Two qubits with XY exchange, and one mode with tilted coupling

With Pauli matrices X, Y, Z and an untruncated oscillator a, in units of a's quantum,
H = 0.25(Z₁ + Z₂) + 0.5(X₁X₂ + Y₁Y₂) + a†a + (X₁ + 0.5(Z₁ + X₂) + 0.25Z₂)(a + a†).
Bound the ground energy E from below, by sums of squares and by constraints on the ground state's moments.

Bounds are rounded outwards (lower ones down, upper ones up). Gaps and percentages come from the printed numbers, unless stated otherwise.

H is real. A Ritz state with up to 20 quanta gives E ≤ −2.73094577, which is S ≈ 1.73 below the uncoupled level at −1.000. Dropping the square A†A with A = X₁ + 0.5(Z₁ + X₂) + 0.25Z₂ + a leaves −1.5625 + 0.25(Z₁ + Z₂) − 0.5(X₁X₂ + X₁Z₂ − Y₁Y₂ + Z₁X₂) − 0.25Z₁Z₂, so E ≥ −2.9730, a gap of 0.14 S.

Any other squares A†A may be dropped too, if what remains acts on the qubits alone. Letting A combine a, a† and qubit operators of the same symmetry gives −2.7490, closing 93% of that gap. Further terms in A, the best pair first, with the runners-up in brackets:
X₁a and X₁a†: −2.7386, 97% closed (in their place, the pair with Y₁Y₂a would reach about −2.7419 and that with X₁Z₂a −2.7420).
iY₁X₂a and iY₁X₂a†: −2.7326, 99% closed (in their place, the pair with Z₁X₂a would reach about −2.7326 and that with X₂a −2.7340).
Y₁Y₂a and Y₁Y₂a†: −2.730994, 99.98% closed (in their place, the pair with iZ₁Y₂a would reach about −2.731073 and that with iY₁Z₂a −2.731091).

Pruned and rounded, such a certificate is H = R + Σ Qᵢⱼvᵢ†vⱼ, with Q positive semidefinite and given by its lower triangle:
v = (X₁, iY₁, Z₁, X₂, iY₂, Z₂, iY₁Z₂, Z₁Z₂, a, a†),
Q = [1.076; −0.05, 0.029; 0.546, 0.007, 0.321; 0.407, −0.064, 0.137, 0.447; −0.056, 0.044, 0.028, −0.171, 0.098; 0.202, −0.026, 0.076, 0.213, −0.076, 0.105; 0.08, −0.055, −0.029, 0.188, −0.111, 0.082, 0.131; −0.035, −0.049, −0.086, 0.13, −0.099, 0.053, 0.117, 0.117; 0.99, −0.024, 0.527, 0.427, −0.049, 0.219, 0.057, −0.054, 0.973; 0.01, −0.024, −0.027, 0.073, −0.049, 0.031, 0.057, 0.054, 0, 0.027].
Expanding reproduces H's terms with oscillators, here up to adjoints:
X₁a: 0.99 + 0.01 = 1
Z₁a: 0.527 − 0.027 = 0.5
X₂a: 0.427 + 0.073 = 0.5
Z₂a: 0.219 + 0.031 = 0.25
a†a: 0.973 + 0.027 = 1
iY₁a: 0.024 − 0.024 = 0
iY₂a: 0.049 − 0.049 = 0
iY₁Z₂a: −0.057 + 0.057 = 0
Z₁Z₂a: −0.054 + 0.054 = 0
What remains is R = −2.351 − 0.248X₁ + 0.044Z₁ + 0.152X₂ + 0.19Z₂ − 0.314X₁X₂ − 0.248X₁Z₂ + 0.036Y₁Y₂ − 0.076Z₁X₂ + 0.008Z₁Z₂, whose lowest eigenvalue gives E ≥ −2.773. This short version closes 83% of the first gap.

Allowing every A that is linear in the oscillator is the same as minimizing ⟨H⟩ over moments of degree 2 with all ⟨A†A⟩ ≥ 0, and gives −2.730966. An eigenstate also has ⟨[H, O]⟩ = 0, which that optimum violates. Of the most violated cases, these four gain most, with shares from unrounded bounds:
[H, Z₁Z₂a] = −0.25Z₁ − 0.5Z₂ − iY₁Z₂ − 0.5iZ₁Y₂ − Z₁Z₂a − 2i(Y₁Z₂a² + Y₁Z₂a†a) − i(Z₁Y₂a² + Z₁Y₂a†a) has the mean 0.0025. Imposed alone, it closes 3.2% of what is left.
[H, Y₁Y₂a] = −0.5i(X₁Y₂ − Y₁Z₂) − 0.25iY₁X₂ + iZ₁Y₂ − 0.5i(X₁Y₂a + Y₁X₂a) − Y₁Y₂a − i(X₁Y₂a² + X₁Y₂a†a − Y₁Z₂a² − Y₁Z₂a†a) − 0.5i(Y₁X₂a² + Y₁X₂a†a) + 2i(Z₁Y₂a² + Z₁Y₂a†a) has the mean −0.0027. Imposed alone, it closes 2.7% of what is left.
[H, X₁Z₂a] = −0.25X₁ − Z₂ − 0.5i(X₁Y₂ − Y₁Z₂) − iY₂a − X₁Z₂a + 0.5iY₁Z₂a − i(X₁Y₂a² + X₁Y₂a†a − Y₁Z₂a² − Y₁Z₂a†a) has the mean −0.0014. Imposed alone, it closes 1.9% of what is left.
[H, Z₁a] = −0.5 − iY₁ − 0.5Z₁X₂ − 0.25Z₁Z₂ − Z₁a + i(X₁Y₂a − Y₁X₂a) − 2i(Y₁a² + Y₁a†a) has the mean −8.5e-4. Imposed alone, it closes under 1% of what is left.
A ground state has ⟨O†[H, O]⟩ ≥ 0 as well, since O cannot lower its energy. One case limits the fourth moment:
O = a²: ⟨2X₁a†²a + Z₁a†²a + X₂a†²a + 0.5Z₂a†²a + 2a†²a²⟩ ≤ 0.

In the table O runs over the products whose commutator fits the degree, and ⟨Oᵢ†[H, Oⱼ]⟩ is a positive matrix.
constraints | moments | lower bound | gap/S | time
degree 2: squares | 51 | −2.730966 | 1.2e-5 | 20 ms
and [H, O] | 51 | −2.7309475 | 1.0e-6 | 30 ms
and O†[H, O] | 51 | −2.7309475 | 1.0e-6 | 50 ms
degree 4: squares alone | 125 | −2.730966 | 1.2e-5 | 60 ms
and O†[H, O] for O = a² | 125 | −2.7309529 | 4.1e-6 | 60 ms
and [H, O] | 125 | −2.73094598 | 1.2e-7 | 70 ms
and O†[H, O] | 125 | −2.73094579* | 1.2e-8 | 0.3 s
*Proved, but the solver was too inaccurate to tell whether these constraints give more.
Squares of degree 4 alone gain nothing, as their quartic terms cannot cancel. The solver's residuals are bounded with the ground state's ‖aᵏψ‖ ≤ 2.25ᵏ, which follows from taking those powers for O. Maximizing ⟨H⟩ under the last row's constraints gives E ≤ −2.706 with no trial state.

With ⟨H⟩ held below the Ritz bound, the sixth row encloses these moments of the equal mixture of ground states:
moment | first row's optimum (uncertified) | proved
⟨Z₁⟩ | −0.548 | [−0.5482, −0.5481]
⟨Z₂⟩ | −0.668 | [−0.6681, −0.6680]
⟨X₁X₂⟩ | 0.641 | [0.6406, 0.6407]
⟨Y₁Y₂⟩ | −0.060 | [−0.0595, −0.0594]
⟨X₁a⟩ | −1.379 | [−1.3795, −1.3794]
⟨Z₁a⟩ | −0.886 | [−0.8865, −0.8864]
⟨X₂a⟩ | −1.238 | [−1.2386, −1.2385]
⟨Z₂a⟩ | −1.070 | [−1.0705, −1.0704]
⟨a²⟩ | 2.709 | [2.7095, 2.7096]